Building the Kantorovich potential of three electrons on 8 sites of a simple cubic lattice

A finite lattice model has three electrons, at most one per site. The sites are A (0,1,0), B (0,1,1), C (0,1,2), D (1,1,2), E (0,0,3), F (0,1,3), G (0,0,4), H (0,1,4). The softened Coulomb pair energy 180/(r + 1) is rounded to w = 90, 75, 66, 60, 56, 52, 45, 43, 36, 35 at squared distances r² = 1, 2, 3, 4, 5, 6, 9, 10, 16, 17. The mean occupations are ρ = A 0.4, B 0.2, C 0.6, D 0.6, E 0.4, F 0.4, G 0.2, H 0.2. A plan is a mixture of configurations (lists of occupied sites) with these means, and V is the least mean repulsion of any plan. No quantum state with these occupations has less.

The pair energies are
   B  C  D  E  F  G  H
A 90 60 56 43 45 35 36
B    90 75 56 60 43 45
C       90 75 90 56 60
D          66 75 52 56
E             90 90 75
F                75 90
G                   90

Given any potential u on the sites, call a configuration's repulsion minus its sum of u its net energy. If c is the lowest of the 56 net energies, averaging gives V ≥ c + Σ u_i ρ_i. Start from the Hartree potential Σ_{j≠i} w_ij ρ_j, rounded: u = A 137, B 199, C 185, D 169, E 182, F 198, G 171, H 177. The lowest is BFG, with c = 178 − 199 − 198 − 171 = −390, so V ≥ −390 + 528.6 = 138.6.

If every lowest configuration has at most k electrons in a set S, but ρ(S) > k, raising u on S by δ gains δ(ρ(S) − k), until a fuller configuration ties. Each step scans many sets for an S with a large gain. It lists the configurations that are lowest, then one that ties with them soonest and its present net energy.
1. S = ACD has ρ = 1.6 but gets none from BFG. BDG has 1 there, at 170 − 199 − 169 − 171 = −369, so δ = 21. Now u = (158, 199, 206, 190, 182, 198, 171, 177), c = −390, V ≥ 172.2.
2. S = CDEF has ρ = 2 but gets 1 from BDG, BDH, BFG. BDF has 2 there, at 210 − 199 − 190 − 198 = −377, so δ = 13. Now u = (158, 199, 219, 203, 195, 211, 171, 177), c = −403, V ≥ 185.2.
3. S = ACDEFGH has ρ = 2.8 but gets 2 from BDF, BDG, BDH, BFG. ACH has 3 there, at 156 − 158 − 219 − 177 = −398, so δ = 5. Now u = (163, 199, 224, 208, 200, 216, 176, 182), c = −413, V ≥ 189.2.
4. S = CDE has ρ = 1.6 but gets at most 1 from ACH, BDF, BDG, BDH, BFG. BDE has 2 there, at 197 − 199 − 208 − 200 = −410, so δ = 3. Now u = (163, 199, 227, 211, 203, 216, 176, 182), c = −416, V ≥ 191.
5. S = EFGH has ρ = 1.2 but gets 1 from ACH, BDE, BDF, BDG, BDH, CDG. BFG has 2 there, at 178 − 199 − 216 − 176 = −413, so δ = 3. Now u = (163, 199, 227, 211, 206, 219, 179, 185), c = −419, V ≥ 191.6.
6. S = CEF has ρ = 1.4 but gets at most 1 from ACH, BDE, BDF, BDG, BDH, BFG, CDG. ACE has 2 there, at 178 − 163 − 227 − 206 = −418, so δ = 1. Now u = (163, 199, 228, 211, 207, 220, 179, 185), c = −420, V ≥ 192.
7. S = CDEFH has ρ = 2.2 but gets at most 2 from ACE, ACH, BDE, BDF, BEF, BFG, CDG. CDH has 3 there, at 206 − 228 − 211 − 185 = −418, so δ = 2. Now u = (163, 199, 230, 213, 209, 222, 179, 187), c = −424, V ≥ 192.4.
8. S = ADEFGH has ρ = 2.2 but gets 2 from ACE, ACH, BDE, BDF, BEF, CDG, CDH. ADF has 3 there, at 176 − 163 − 213 − 222 = −422, so δ = 2. Now u = (165, 199, 230, 215, 211, 224, 181, 189), c = −428, V ≥ 192.8.

The lowest configurations can now be mixed into ρ, and such a plan attains the bound:
probability | configuration | repulsion | sum of u
0.2 | ACE | 60 + 43 + 75 = 178 | 606
0.2 | ADF | 56 + 45 + 75 = 176 | 604
0.2 | BEF | 56 + 60 + 90 = 206 | 634
0.2 | CDG | 90 + 56 + 52 = 198 | 626
0.2 | CDH | 90 + 60 + 56 = 206 | 634
Hence V = 0.2·178 + 0.2·176 + 0.2·206 + 0.2·198 + 0.2·206 = 192.8, which is 71.72 below the mean field, Σ_{i<j} w_ij ρ_i ρ_j = 264.52. Relative to that 71.72, the gap was 76% initially, 11% after step 2, 2.5% after step 4, 1.1% after step 6 and 0.56% after step 7.

Other starting points would have given:
trial potential | u, rounded | lowest | V ≥ | gap
zero | 0, 0, 0, 0, 0, 0, 0, 0 | ADG | 143 | 69%
the Fermi–Amaldi potential, 2/3 of Σ_{j≠i} w_ij ρ_j | 91, 133, 123, 113, 121, 132, 114, 118 | BFG | 151.2 | 58%
the potential of ρ less the one unit of charge nearest the site (its own first) | 95, 127, 149, 133, 128, 144, 102, 108 | ACH, ADF | 187.4 | 7.5%